Two-sided Dirac bounds for a quark with scalar confinement

In the continuum in two dimensions (ħ = c = 1, unit mass), the radial Dirac equations are G′ + κG/r = (1 + S + E − V)F and F′ − κF/r = (1 + S − E + V)G, with V = 0 and S = 0.05√r. Bound the lowest level above −1 for κ = −1/2, κ = −3/2 and κ = 1/2. Errors are relative to E.

Bounds are rounded outwards (lower ones down, upper ones up). Errors come from the printed numbers.

Eliminating F shows that Q = ∫[(G′ + κG/r)²/(1 + S + E − V) + (1 + S − E + V)G²] dr vanishes on an eigenfunction. Its denominator is positive for E > −1, as V ≤ S. Completing the square with any guess y(r) for −F/G gives Q ≥ ∫(1 + y²)(L − E)G² dr, where L = V + ((1 + S)(1 − y²) + y′ − 2κy/r)/(1 + y²). So E ≥ inf L. Since Q falls as E rises, any G with Q < 0 at a trial energy puts a level below it (Talman's minimax). Averages are taken in G². From a simple start, and with coefficients from convex optimization, each step adds the term that does best and can be rounded and proved in interval arithmetic, with near ties going to the shorter formula. A few of the others, picked by rank, are compared with it, using unrounded and uncertified optima. The tables give L at a few radii, the lower bound's error, and the time to round and prove it. Errors are measured from the middle of a validated node count's interval.

Take κ = −1/2.
1. With y = 0.09, L = V + (0.9919(1 + S) + 0.09/r)/1.0081 ≥ 1.097, tightest at r ≈ 2.4.
2. Adding e^(−0.2r) removes 95% of the error. That gain would be 99% as large with r/(5 + r) and 47% with 1/(1 + r). With y = 0.18 − 0.167e^(−0.2r), y′ + y/r = 0.18/r + 0.0334(r − 5)e^(−0.2r)/r and L ≥ 1.1164, tightest at r ≈ 1.2 and 5.5.
3. Adding r/(100 + r²) removes 54% of the error. That gain would be 87% as large with r/√(1 + r²) and 39% with 1/(0.2 + r). With y = 0.3 − 0.295e^(−0.2r) − 1.82r/(100 + r²), y′ + y/r = 0.3/r + 0.059(r − 5)e^(−0.2r)/r − 364/(100 + r²)² and L ≥ 1.11701, tightest at r ≈ 4.2.
4. Adding r e^(−r) removes 83% of the error. That gain would be 67% as large with r/(1 + r²) and 18% with r/(0.25 + r²). With y = 0.267 − 0.266e^(−0.2r) − 1.276r/(100 + r²) + 0.0087r e^(−r), y′ + y/r = 0.267/r + 0.0532(r − 5)e^(−0.2r)/r − 255.2/(100 + r²)² + 0.0087(2 − r)e^(−r) and L ≥ 1.117442, tightest at r ≈ 1.8 and 4.7.
A node count gives 1.1175284 < E < 1.1175285.
step | L(0.4) | L(1.7) | L(3.5) | L(6.2) | L(10) | error | time
1 | 1.238 | 1.101 | 1.101 | 1.121 | 1.148 | 1.8% | 9 ms
2 | 1.1256 | 1.1168 | 1.1170 | 1.1165 | 1.1219 | 0.10% | 90 ms
3 | 1.11811 | 1.11791 | 1.11711 | 1.11747 | 1.11794 | 0.046% | 0.2 s
4 | 1.117502 | 1.117444 | 1.117463 | 1.117502 | 1.118386 | 0.0077% | 0.3 s
G = √r e^(−0.23r) has ⟨V + S⟩ = 3√46 √π/368 ≈ 0.098000 and ⟨0.23²/(2.1219 + S − V)⟩ ≈ 0.023836, whose sum is below 0.1219, so E ≤ 1.1219 (0.39%). G = √r e^(−0.427√(r² + 36)) has ⟨V + S⟩ ≈ 0.09429575 and ⟨(0.427r/√(36 + r²))²/(2.11758 + S − V)⟩ ≈ 0.02327428, whose sum is below 0.11758, so E ≤ 1.11758 (0.0046%). The Schrödinger equation gives about 1.12012, rest mass included, which these bounds exclude even without the node count.

Take κ = −3/2.
1. With y = 0.11, L = V + (0.9879(1 + S) + 0.33/r)/1.0121 ≥ 1.149, tightest at r ≈ 5.6.
2. Adding e^(−0.1r) removes 97% of the error. That gain would be 99% as large with r/(10 + r). With y = 0.216 − 0.1958e^(−0.1r), y′ + 3y/r = 0.648/r + 0.01958(r − 30)e^(−0.1r)/r and L ≥ 1.16043, tightest at r ≈ 3.9 and 9.4.
3. Adding r/(400 + r²) removes 69% of the error. That gain would be 70% as large with r/√(4 + r²). With y = 0.345 − 0.3338e^(−0.1r) − 3.8924r/(400 + r²), y′ + 3y/r = 1.035/r + 0.03338(r − 30)e^(−0.1r)/r − 7.7848(800 + r²)/(400 + r²)² and L ≥ 1.160646, tightest at r ≈ 3.0, 8.1 and 22.
A node count gives 1.1607444 < E < 1.1607445.
step | L(2) | L(4.1) | L(6.7) | L(9.8) | L(10) | error | time
1 | 1.208 | 1.154 | 1.151 | 1.162 | 1.163 | 1.0% | 10 ms
2 | 1.16335 | 1.16046 | 1.16058 | 1.16044 | 1.16045 | 0.027% | 0.1 s
3 | 1.161117 | 1.160726 | 1.160679 | 1.160699 | 1.160709 | 0.0085% | 0.2 s
G = r^(3/2) e^(−0.27r) has ⟨V + S⟩ = 35√6 √π/1152 ≈ 0.131906 and ⟨0.27²/(2.1637 + S − V)⟩ ≈ 0.031763, whose sum is below 0.1637, so E ≤ 1.1637 (0.25%). G = r^(3/2) e^(−0.481√(r² + 100)) has ⟨V + S⟩ ≈ 0.12901130 and ⟨(0.481r/√(100 + r²))²/(2.16078 + S − V)⟩ ≈ 0.03175941, whose sum is below 0.16078, so E ≤ 1.16078 (0.0031%).

Take κ = 1/2.
1. With y = −0.92/r + 0.12, y′ − y/r = 1.84/r² − 0.12/r and L ≥ 1.151, tightest at r ≈ 5.8.
2. Adding e^(−0.1r) removes 98% of the error. That gain would be 99% as large with r/(10 + r). With y = −0.9227/r + 0.217 − 0.1868e^(−0.1r), y′ − y/r = 1.8454/r² − 0.217/r + 0.01868(10 + r)e^(−0.1r)/r and L ≥ 1.16127, tightest at r ≈ 3.8 and 8.8.
3. Adding r/(400 + r²) removes 50% of the error. That gain would be 61% as large with e^(−r). With y = −0.914/r + 0.35 − 0.3316e^(−0.1r) − 3.995r/(400 + r²), y′ − y/r = 1.828/r² − 0.35/r + 0.03316(10 + r)e^(−0.1r)/r + 7.99r²/(400 + r²)² and L ≥ 1.16139, tightest at r ≈ 2.8 and 7.5.
A node count gives 1.1615084 < E < 1.1615085.
step | L(2) | L(4.1) | L(6.7) | L(9.9) | L(10) | error | time
1 | 1.207 | 1.157 | 1.152 | 1.162 | 1.163 | 0.90% | 70 ms
2 | 1.16279 | 1.16130 | 1.16136 | 1.16132 | 1.16134 | 0.021% | 0.2 s
3 | 1.16170 | 1.16148 | 1.16140 | 1.16152 | 1.16153 | 0.010% | 0.3 s
G = r^(3/2) e^(−0.27r) has ⟨V + S⟩ = 35√6 √π/1152 ≈ 0.131906 and ⟨(2/r − 0.27)²/(2.1646 + S − V)⟩ ≈ 0.032606, whose sum is below 0.1646, so E ≤ 1.1646 (0.27%). G = r^(3/2) e^(−0.475√(r² + 100)) has ⟨V + S⟩ ≈ 0.12951549 and ⟨(2/r − 0.475r/√(100 + r²))²/(2.16153 + S − V)⟩ ≈ 0.03201261, whose sum is below 0.16153, so E ≤ 1.16153 (0.0019%).

Without the node counts, the best bounds above put E(−3/2) − E(−1/2) between 0.04306 and 0.04334, and E(1/2) − E(−3/2) between 0.00061 and 0.00089, which fixes the sign of this spin–orbit splitting.